Quantum free energy of scalar vibrations on the square-kagome lattice with two types of bond at T = 1/8

The infinite square-kagome lattice has sites A to F in each cell (r₁,r₂). With a bare letter meaning cell 0, the bonds of type 1 are the translates of A–C, A–D, A–F(0,−1), B–C(1,0), B–E, B–F(0,−1), C–D, C–E(−1,0), D–F and E–F; those of type 2 are the translates of A–B and D–E. Each site has one displacement u, with mass 1 and a pinning energy (1/2)u². Bonds have energy ½κ(u − u′)², with κ = 2 on type 1 and 1 on type 2. With ħ and Boltzmann's constant 1, bound W, the excess of the quantum over the classical free energy per mode.

Bounds are rounded outwards (lower ones down, upper ones up), and the gaps between them come from the printed numbers.

W is the mean of g = T ln(sinh y/y), y = 4√x, over the eigenvalues x = ω² of D, the matrix of force constants. As a sum of T ln(1 + x/ν²) over Matsubara frequencies ν, g(x) has derivatives of alternating sign. The absolute entries of D map the site weights (4, 4, 5, 4, 4, 5) to (64, 64, 77, 64, 64, 77), at most 16 times as much, so x ≤ 16, and pinning gives x ≥ 1.

Summing the squares in a row of Dᵏ gives the diagonal of D²ᵏ.
At A, B, D and E, D²: 8² + 3×2² + 1² = 77; D⁴: 77² + 32² + 30² + 28² + 12² + 6×4² + 2² = 8881.
At C, D²: 9² + 4×2² = 97; D⁴: 97² + 4×30² + 4×4² + 4×2² = 13089; D⁶: 1113² + 4×384² + 4×92² + 4×34² + 10×8² = 1867713.
At F, D²: 9² + 4×2² = 97; D⁴: 97² + 4×32² + 8×4² = 13633; D⁶: 1129² + 4×434² + 4×92² + 4×84² + 2×16² + 8×8² = 2091169.

For k = 0, 1, …, the moments mₖ = ⟨xᵏ⟩ begin 1, 25/3, 251/3, 2737/3, 31123/3, 362665/3, 4293899/3, 51420737/3. The means of (16 − x)xᵏ begin 23/3, 149/3, 1279/3, 4223, 45101, 1508741/3. Those of (x − 1)xᵏ begin 22/3, 226/3, 2486/3, 9462, 110514, 3931234/3, and with both factors 42, 1130/3, 11390/3, 40878.

A Gauss, Radau or Lobatto rule replaces the spectrum by a few weighted nodes with the same moments up to order K, fixing none, one or both ends of x's range as nodes. The others are the roots of a polynomial that is orthogonal under the weight which vanishes at those ends. The rule integrates a Hermite interpolant of g, whose remainder has one sign, so rules with a node at 1 give lower bounds and the others upper bounds.
K = 1: Lobatto gives (23/45) g(1) + (22/45) g(16) ≈ 0.1227 + 0.7660, so W ≥ 0.888.
   Gauss gives g(25/3), so W ≤ 1.051.
K = 2: Radau gives (32/153) g(1) + (121/153) g(113/11) ≈ 0.0502 + 0.9467, so W ≥ 0.996.
   Radau gives (529/657) g(149/23) + (128/657) g(16) ≈ 0.7214 + 0.3052, so W ≤ 1.027.
K = 3: Lobatto gives 0.1597 g(1) + 0.7496 g(565/63) + 0.09069 g(16) ≈ 0.0383 + 0.8248 + 0.1421, so W ≥ 1.0052.
   Gauss, from the roots of 8x² − 121x + 339, gives 0.3999 g(3.713) + 0.600129 g(11.4117) ≈ 0.24855 + 0.76634, so W ≤ 1.0149.
K = 4: Radau, from the roots of 113x² − 1958x + 7345, gives (362/4125) g(1) + 0.40218 g(5.4920) + 0.510061 g(11.8355) ≈ 0.02106 + 0.32390 + 0.66602, so W ≥ 1.0109.
   Radau, from the roots of 451x² − 6301x + 15740, gives 0.3418 g(3.258) + 0.62645 g(10.714) + 0.03178 g(16) ≈ 0.1944 + 0.7696 + 0.0498, so W ≤ 1.0138.
K = 5: Lobatto, from the roots of 4945x² − 80662x + 276385, gives 0.073407 g(1) + 0.36446 g(4.8960) + 0.54941 g(11.416) + 0.012724 g(16) ≈ 0.0176 + 0.2723 + 0.7017 + 0.0199, so W ≥ 1.0115.
   Gauss, from the roots of 181x³ − 3955x² + 24547x − 38789, gives 0.21809 g(2.4179) + 0.347557 g(7.31273) + 0.434351 g(12.1202) ≈ 0.10084 + 0.33637 + 0.57545, so W ≤ 1.0127.
K = 6: Radau, from the roots of 2252x³ − 55709x² + 418058x − 905173, gives 0.05137 g(1) + 0.265257 g(3.77226) + 0.3094413 g(8.656703) + 0.373934 g(12.3086) ≈ 0.012330 + 0.166636 + 0.333048 + 0.500083, so W ≥ 1.01209.
   Radau, from the roots of 931x³ − 19177x² + 109969x − 158819, gives 0.185939 g(2.19465) + 0.328507 g(6.56671) + 0.480609 g(11.8369) + 0.00494503 g(16) ≈ 0.08026 + 0.29688 + 0.62761 + 0.00775, so W ≤ 1.01250.

Gaps are relative to the last row's midpoint, W ≈ 1.01, and some odd K are skipped.
K | W ≥ | W ≤ | gap/W
6 | 1.01209 | 1.01250 | 0.041%
7 | 1.01219 | 1.01238 | 0.019%
8 | 1.012288 | 1.012354 | 0.0065%
10 | 1.012313 | 1.012325 | 0.0012%
12 | 1.0123171 | 1.0123194 | 0.00023%
14 | 1.01231803 | 1.01231848 | 4.5×10⁻⁵%
These rules and 20 exact moments took 0.1 s. The Wigner–Kirkwood series begins 25/9 − 2008/135 + 200192/1215 − 31869952/14175 ≈ −2096, with growing terms. At K = 8, knowing only x ≤ 32 gives W ≤ 1.012365, and having no ceiling W ≤ 1.012374, which multiply the gap by 1.2 and 1.3. A floor of 0 in place of 1 gives W ≥ 1.012189, which multiplies it by 2.5.

Doubling the mass of every F changes the moments to 1, 91/12, 567/8, 34753/48, 741233/96, …, and K = 14 then gives 0.94922235 ≤ W′ ≤ 0.94922319. The reduced isotopic partition-function ratio r per F has ln r = 6(W − W′)/T, so 3.028552 ≤ ln r ≤ 3.028615, where Bigeleisen and Mayer's first-order formula gives 12.0.